Model of an ion on sidebands of two modes with a Stark term: bounds on ⟨b†b⟩

A doublet (σz = ±1, σ₊ = σ₋† = |↑⟩⟨↓|) couples to untruncated oscillators a and b. In units of a's quantum,
H = a†a + b†b + 0.25σz + 0.1σz a†a + 0.6(a²σ₊ + a†²σ₋) + 0.2(b†σ₊ + bσ₋).
Enclose ⟨b†b⟩ in the lowest of the states that H connects to |0,0,↓⟩ (no quanta in a, none in b).

Bounds are rounded outwards (lower ones down, upper ones up), and pivots are rounded down. Widths come from the printed numbers.

a²σ₊ annihilates |0,0,↓⟩, and b†σ₊ and a†²σ₋ alternately generate |0,0,↓⟩, |0,1,↑⟩, |2,1,↓⟩, |2,2,↑⟩, |4,2,↓⟩, …. In this chain d(n) = ⟨n|H|n⟩ and β(n) = ⟨n−1|H|n⟩², counting sites from 0.
|2j,j,↓⟩: d(2j) = 2j + j − 0.25 − 0.1(2j) = 2.8j − 0.25, β(2j) = 0.36(2j)(2j−1).
|2j,j+1,↑⟩: d(2j+1) = 2j + (j+1) + 0.25 + 0.1(2j) = 3.2j + 1.25, β(2j+1) = 0.04(j+1).
Thus d = −0.25, 1.25, 2.55, 4.45, 5.35, 7.65, 8.15, 10.85, … and β = 0, 0.04, 0.72, 0.08, 4.32, 0.12, 10.8, 0.16, ….

The lowest state is a trial state for H + εb†b, whose lowest level therefore obeys E(ε) ≤ E(0) + ε⟨b†b⟩. So E(0) is needed from above, and E(±ε) from below. The state ψ = (100, −16, 5) has Σψ² = 10281 and Σdψ² = −2500 + 320 + 63.75 = −2116.25, and the links subtract 2(1600√0.04 + 80√0.72) ≥ 775.7, so ⟨H⟩ ≤ (−2116.25 − 775.7)/10281 ≤ −0.2812. Its own value of b†b, (256 + 25)/10281 ≈ 0.0273, is no bound.

For ε = 0.05, d(2j) = 2.85j − 0.25 and d(2j+1) = 3.25j + 1.3. For any weight q > 0, a link can lower the energy by at most qψ(n)² + (β/q)ψ(n−1)², by a completed square. So H ≥ diag R, with R(n) = d(n) − q(n) − β(n+1)/q(n+1) and q(0) = 0. The weights q(2j) = 1.25(2j) and q(2j+1) = 1.25(j+1) give
R(2j) = 2.85j − 0.25 − 1.25(2j) − 0.032 = 0.35j − 0.282,
R(2j+1) = 3.25j + 1.3 − 1.25(j+1) − 0.288(2j+1) = 1.424j − 0.238.
Beyond site 3, R(n) ≥ R(4) = 0.418 ≥ x = −0.2803, so there the pivots of H − x, eliminated inwards by p(n) = d(n) − x − β(n+1)/p(n+1), are at least q(n). From q(4) = 5, rounding down:
p(3): 4.8303 − 4.32/5 → 3.9663
p(2): 2.8803 − 0.08/3.9663 → 2.8601
p(1): 1.5803 − 0.72/2.8601 → 1.3285
p(0): 0.0303 − 0.04/1.3285 → 0.0001
All are positive, so E(0.05) ≥ −0.2803.

For ε = −0.05, d(2j) = 2.75j − 0.25 and d(2j+1) = 3.15j + 1.2. The same q gives R(2j) = 0.25j − 0.282 and R(2j+1) = 1.324j − 0.338. Beyond site 3, R(n) ≥ R(4) = 0.218 ≥ x = −0.2829, and from q(4) = 5:
p(3): 4.6329 − 4.32/5 → 3.7689
p(2): 2.7829 − 0.08/3.7689 → 2.7616
p(1): 1.4829 − 0.72/2.7616 → 1.2221
p(0): 0.0329 − 0.04/1.2221 → 0.0001
So E(−0.05) ≥ −0.2829.

Hence ⟨b†b⟩ ≥ (−0.2803 + 0.2812)/0.05 = 0.018 and ⟨b†b⟩ ≤ (−0.2812 + 0.2829)/0.05 = 0.034. With more digits in the energies, and ⟨b†b⟩ ≈ 0.0262 as the scale:
last site kept | ε | lower | upper | width/⟨b†b⟩
1 | ±0.1 | −0.04 | 0.09 | 5.0
1 | ±0.01 | −0.57 | 0.62 | 45
1 | ±0.001 | −6.0 | 6.0 | 458
3 | ±0.1 | 0.0240 | 0.0287 | 0.18
3 | ±0.01 | 0.0251 | 0.0273 | 0.084
3 | ±0.001 | 0.017 | 0.035 | 0.69
6 | ±0.1 | 0.0241 | 0.0286 | 0.17
6 | ±0.01 | 0.02594 | 0.02639 | 0.017
6 | ±0.001 | 0.026138 | 0.026184 | 0.0018

The curvature −E″(0) ≈ 0.044 adds about 0.044|ε| to the width at small ε, while errors in the energies are divided by |ε|. From the row with last site 6 and ε = ±0.001, 0.026138 ≤ ⟨b†b⟩ ≤ 0.026184.